²²F in the d5/2–s1/2 shell model with a contact force

²²F is modelled as one proton and five neutrons outside an inert ¹⁶O core, in the finite basis of the orbits 0d5/2 and 1s1/2 at ε = 0 and 0.9 MeV. They interact only through the contact force −C b³ δ(r₁ − r₂), for oscillator orbitals of length b, with C = 60 MeV for pairs of isospin 0 and 80 MeV for isospin 1. Bound the ground-state energy E, the lowest of 64 levels.

Bounds are rounded outwards (lower ones down, upper ones up). Gaps come from the printed numbers.

Diagonal elements of the interaction V, in MeV:
d5/2–d5/2, J = 0…5: −4.00, −1.63, −0.91, −0.91, −0.38, −1.43
d5/2–s1/2, J = 2, 3: −0.48, −1.19 (T = 0) and −0.95, 0 (T = 1)
s1/2–s1/2, J = 0, 1: −3.25, −2.44
Between J = 0 pairs in d5/2, s1/2, V ≈ [−4.00, −1.37; −1.37, −3.25].

Average over all determinants of protons (d5/2)¹, neutrons (d5/2)⁵. Pair counts times means of the unrounded V, isospin 0 then 1, are (35/12)·(−1.286) + (145/12)·(−0.800) for d5/2–d5/2. With Σε = 0, this centroid gives E ≤ −13.41.

H is the sum over 15 pairs of V + (ε₁ + ε₂)/5, whose lowest eigenvalues, with their (J, T), are at least −4.929 (0, 1), −2.595 (1, 0), −1.966 (0, 1) and −1.664 (3, 0). So E ≥ 15·(−4.929) ≥ −73.94. By Yang's bound one pair state holds at most 6·12/(2·16) = 9/4 pairs, so filling the multiplets gives E ≥ (27/4)·(−4.929) + (27/4)·(−2.595) + (3/2)·(−1.966) ≥ −53.74.

Minimizing ⟨H⟩ over two-body density matrices that obey necessary conditions gives a lower bound. Coupled to good angular momentum, the matrix has 16 entries, with ⟨T²⟩ ≥ 6. D, Q and G require ⟨O†O⟩ ≥ 0 for O = aa, a†a† and a†a, and T1 and T2 require ⟨O†O + OO†⟩ ≥ 0 for a†a†a† and a†a†a, in blocks labelled by the rank and isospin of O. Where a row's optimum clearly violates a block not yet imposed, one is named. The last row gives up isospin averaging, to fix exactly Z = 1 valence proton.
conditions | blocks, largest size | E ≥ | gap | violated eigenvalue | time
D | 8, 2 | −73.94 | 3137% | G(1, 0): −1.9 | 10 ms
DQ | 16, 2 | −73.94 | 3137% | G(1, 0): −1.9 | 20 ms
DG | 20, 3 | −22.79 | 402% | T2(5/2, 1/2): −0.16 | 30 ms
DQG | 28, 3 | −22.79 | 402% | T2(5/2, 1/2): −0.16 | 20 ms
+T1 | 40, 6 | −22.78 | 401% | T2(5/2, 1/2): −0.16 | 40 ms
+T2 | 55, 18 | −20.44 | 276% | – | 0.1 s
+sharp Z | 62, 36 | −17.84 | 137% | – | 0.3 s
From above, Hartree–Fock (0.2 s) gives −13.95 and diagonalization (64 states, 8 ms) gives −15.28. So −17.84 ≤ E ≤ −15.28 MeV, with the lower bound from the +sharp Z row, whose own certificate isn't printed. Gaps to that upper bound are shares of 1.87 MeV, the trial state's gain below the centroid.

In the trial state, the DQG certificate's squares make up its gap of 7.51 MeV (G 77%, D 23%). Of its 12 G blocks, these matter most. Listed, from unrounded values, are the lowest eigenvalue at the DQ optimum, the MeV lost if the block is dropped, its squares' value in the trial state, and the main transitions in its leading square.
block | eigenvalue | loss | value | transitions
(1, 0) | −1.88 | 6.7 | 1.76 | 78% d5/2→d5/2, 22% s1/2→s1/2
(3, 0) | −1.60 | 3.8 | 1.36 | 68% d5/2→d5/2, 20% d5/2→s1/2, 12% s1/2→d5/2
(2, 0) | −1.60 | 0.82 | 0.75 | 58% d5/2→s1/2, 42% s1/2→d5/2
(5, 0) | −1.37 | 0.80 | 1.21 | 100% d5/2→d5/2
(1, 1) | −0.31 | 0.14 | 0.66 | 88% s1/2→s1/2, 12% d5/2→d5/2

The orbits' occupations (uncertified), and the number of pairs in the fullest J = 0 isotriplet, with I the total spin:
optimum | d5/2 | s1/2 | pairs | ⟨I²⟩
DQ | 4.12 | 1.88 | 15.00 | −149.8
DQG | 4.16 | 1.84 | 2.37 | 0.0
+T1 | 4.24 | 1.76 | 2.35 | 0.0
+T2 | 3.70 | 2.30 | 2.13 | 0.04
Hartree–Fock | 5.90 | 0.10 | 0.80 | 15.3
diagonalization | 5.40 | 0.60 | 1.12 | 20.0

Neighbouring nuclei, with the same H, have these two lower bounds and upper bound:
nucleus | DQG | +T2, proton number fixed exactly | E ≤
²⁰F | −14.92 | −11.71 | −9.32
²¹F | −19.00 | −14.88 | −14.00
²²F | −22.79 | −17.84 | −15.28
²³F | −26.57 | −20.71 | −20.32
²⁴F | −30.29 | −21.52 | −21.51
Removing a neutron from ²²F changes E by 0.40 to 3.84 MeV. E(²¹F) + E(²³F) − 2E(²²F) is between −5.03 and 1.36, which leaves its sign open.